Four strictly correlated electrons in a dome-shaped dot with a Gaussian core

In the continuous plane, four electrons have a density ρ that is the sum of a part ∝ exp(−r²), holding 0.5, and a part ∝ (1 − r²/100)^(3/2) for r < 10, holding 3.5. Pairs at distance d repel with w = exp(−d/5)/d. V is the least mean repulsion of any plan, a joint distribution of the 4 positions with density ρ.

Bounds on V are rounded outwards (lower ones down, upper ones up), and percentages come from the printed numbers unless stated otherwise.

A first bound uses only ∫r²ρ = 0.5·1 + 3.5·(200/7) = 100.5. As Σ_{i<j} d² = 4Σ|r_i|² − |Σr_i|², the mean d² of the 6 pairs is at most (2/3)·100.5 = 67, and since w is falling and convex in d², V is at least 6 times w at that d²: V ≥ 0.142.

Upper bounds. The mean number N(r) within r is 1, 2, … at r = 2.45, 4.48, 6.28. Cut ρ into 1600 thin annuli of equal weight, deal them into 400 equally likely configurations, optimize each one's angles and rotate it at random. Placing electrons at N(r) = t, 1 + t, 2 + t, … for 0 < t < 1 gives V ≤ 0.254719, the zigzag t, 2 − t, 2 + t, 4 − t gives 0.237426, and annealing the deal gives 0.235635 (6 s).

Lower bounds. Suppose w ≥ g = u(r) + u(r′) + Σ_{l≤L} K_l(r, r′) cos lθ at all radii and mutual angles θ, where each kernel K_l is positive semidefinite. Summed over all pairs and self-pairs, its term is a sum of squared multipole moments, which average at least those of ρ (zero for l > 0). So V ≥ 3∫ρu + ½∬ρρK₀ − ½Σ∫ρK_l(r, r). A semidefinite program finds g in 18 radial splines, and interval arithmetic checks it everywhere, lowering it slightly where needed. Gaps to the best plan are relative to its repulsion:
L | unknowns | V ≥ | gap | time | g at r = r′ = 4.5
0 | 171 | 0.176374 | 25% | 5 s | 0.0184
1 | 342 | 0.233329 | 0.98% | 4 s | 0.0405 + 0.0276 cos θ
2 | 513 | 0.235393 | 0.10% | 6 s | 0.0460 + 0.0344 cos θ + 0.0042 cos 2θ
3 | 684 | 0.235452 | 0.078% | 9 s | 0.0457 + 0.0344 cos θ + 0.0038 cos 2θ + 0.0001 cos 3θ
4 | 855 | 0.235464 | 0.073% | 10 s | 0.0456 + 0.0342 cos θ + 0.0038 cos 2θ + 0.0001 cos 3θ
Terms of g under 0.00005 in size are left out.

So 0.235464 ≤ V ≤ 0.235635. What follows is uncertified. In the best plan, multipole fluctuations account for 8% of the unrounded gap (l = 0), 11% (l = 1), 7% (l = 2), 15% (l = 3) and 10% (l = 4). The rest is any other l, w − g on the plan's pairs, and discretization.

The bound's derivative approximates the Kantorovich potential v = δV/δρ; a trap −v would balance the repulsion. The last three columns are averages over the best plan, for an electron at r and for the count within r:
r | N(r) | ρ | v − v(8.3) | outward force | distance to nearest neighbour | count's variance
0.63 | 0.20 | 0.13 | 0.261 | 0.022 | 4.8 | 0.16
1.4 | 0.60 | 0.049 | 0.238 | 0.037 | 4.7 | 0.24
2.4 | 0.98 | 0.026 | 0.195 | 0.046 | 4.7 | 0.07
3.3 | 1.38 | 0.023 | 0.153 | 0.046 | 4.7 | 0.23
4.1 | 1.79 | 0.021 | 0.117 | 0.043 | 5.0 | 0.22
4.8 | 2.18 | 0.019 | 0.0887 | 0.038 | 5.3 | 0.24
5.5 | 2.58 | 0.016 | 0.0645 | 0.032 | 5.6 | 0.24
6.3 | 3.01 | 0.013 | 0.0414 | 0.026 | 6.1 | 0.25
7.1 | 3.39 | 0.0097 | 0.0224 | 0.021 | 6.6 | 0.24
8.3 | 3.81 | 0.0048 | 0 | 0.017 | 7.6 | 0.15

How closely the rounded series for g follow w at r = r′ = 4.5:
θ | w | L = 1 | L = 2 | L = 4
15° | 0.6730 | 0.0672 | 0.0829 | 0.0820
30° | 0.2694 | 0.0644 | 0.0779 | 0.0771
45° | 0.1458 | 0.0600 | 0.0703 | 0.0697
60° | 0.0903 | 0.0543 | 0.0611 | 0.0607
75° | 0.0610 | 0.0476 | 0.0513 | 0.0511
90° | 0.0440 | 0.0405 | 0.0418 | 0.0418
105° | 0.0336 | 0.0334 | 0.0335 | 0.0335
120° | 0.0270 | 0.0267 | 0.0267 | 0.0267
150° | 0.0202 | 0.0166 | 0.0183 | 0.0179
180° | 0.0184 | 0.0129 | 0.0158 | 0.0151

Each program's dual is a relaxed pair distribution. In any plan 4 + 2⟨Σ_{i<j} cos lθ⟩ is a mean square, but these distributions need to keep it nonnegative only for l ≤ L:
l | L = 1 | L = 2 | L = 4 | plan
1 | 0.4 | 0.4 | 0.4 | 0.4
2 | −4 | 0.5 | 0.5 | 0.4
3 | 11 | 5 | 6 | 4
4 | 5 | 5 | 6 | 6
5 | −0.1 | 0.7 | 1.1 | 2.1
6 | 6 | 6 | 6 | 5

Some of the plan's configurations, as radii and angles from the outermost, with their repulsion before rounding:
6.2 at 0°, 5.8 at 128°, 4.4 at 244°, 0.43 at 54°: repulsion 0.232
7.2 at 0°, 5.4 at 137°, 4.0 at 248°, 0.82 at 44°: repulsion 0.233
7.6 at 0°, 5.4 at 150°, 3.5 at 256°, 1.2 at 54°: repulsion 0.234
8.2 at 0°, 4.9 at 162°, 3.2 at 267°, 1.7 at 59°: repulsion 0.241
8.8 at 0°, 4.3 at 174°, 2.8 at 280°, 2.2 at 66°: repulsion 0.247